30 electrons with spin and two valleys in a two-dimensional parabolic dot

N = 30 electrons with spin and two valleys have H = Σ½(pᵢ² + rᵢ²) + ΣV(rᵢⱼ) on ℝ², in oscillator units, with V = 0.25/r for each of 435 pair distances r. E is the ground-state energy.

Bounds are rounded outwards (lower ones down, upper ones up), and the constants in the Onsager bound in the safe direction. Gaps come from the printed numbers.

Filling shells gives 4 × 1 + 8 × 2 + 12 × 3 + 6 × 4 = 80 for V = 0, of which 79 is internal. Keeping fractions x of the internal kinetic energy and y of the trap leaves 79√(xy).

Tangent: convexity in r² gives 1/r ≥ 3/(2 × 2.65) − r²/(2 × 2.65³). Over 435 pairs that uses 30 × 0.25/2.65³ = 0.40302 of the trap, so E ≥ 1 + 79√0.59698 + 163.125/2.65, at least 123.59.

Pairs: give them 0.1 of the kinetic energy and 0.47 of the trap, as 0.2p²/30 + 0.47r²/60 + 0.25/r each. Its levels are certified to be at least 0.1614 if even and 0.1624 if odd, and the Young diagram [4⁷,2] allows the most even pairs, (435 − 55)/2 = 190. So E ≥ 1 + 79√(0.9 × 0.53) + 190 × 0.1614 + 245 × 0.1624 ≥ 126.01. Giving them everything, as Hall and Post do, yields 113.49.

Onsager: centre a countercharge 30 on the centre of mass, ρ = 0, with surface density ∝ √(3.4² − ρ²). In the plane its potential is at least 22.5π(1 − ρ²/23.12)/3.4, and its self-energy is 270π/3.4. Spreading each electron on a sphere of radius 3.4/√90 costs at most √90/3.4. As field energy is positive, ΣV + 0.44961 × ½Σρᵢ² ≥ 0.25 × (374.219 − 83.708) up to rounding, so E ≥ 1 + 79√0.55039 + 72.627, at least 132.23.

From above, average the C(16, 6) determinants of least quanta at internal frequency Ω. By relative quanta q, with 1/r in units of √(πΩ/2):
q | pairs | ⟨1/r⟩ | product
0 | 5325/64 | 1 | 83.203
1 | 4725/32 | 1/2 | 73.828
2 | 4815/64 | 1/2 | 37.617
3 | 1335/16 | 3/8 | 31.289
4 | 1755/64 | 3/8 | 10.283
5 | 525/32 | 5/16 | 5.127
6 | 105/64 | 5/16 | 0.513
The sum is 241.860, so the energy is 1 + 39.5(Ω + 1/Ω) + 75.782√Ω, and Ω = 0.68 gives E ≤ 148.44.

Relative to the shift 148.44 − 80, the gaps are 36% for the tangent, 33% for pairs and 24% for Onsager, so 132.23 ≤ E ≤ 148.44.

For other N:
N | free | tangent point | tangent bound | radius | Onsager | Ω | upper
15 | 29 | 2.2 | 41.43 | 2.9 | 42.10 | 0.73 | 48.75
29 | 76 | 2.65 | 117.04 | 3.35 | 124.94 | 0.68 | 140.47
31 | 84 | 2.7 | 130.20 | 3.4 | 139.64 | 0.68 | 156.54
60 | 220 | 3.2 | 369.68 | 4 | 415.31 | 0.63 | 453.81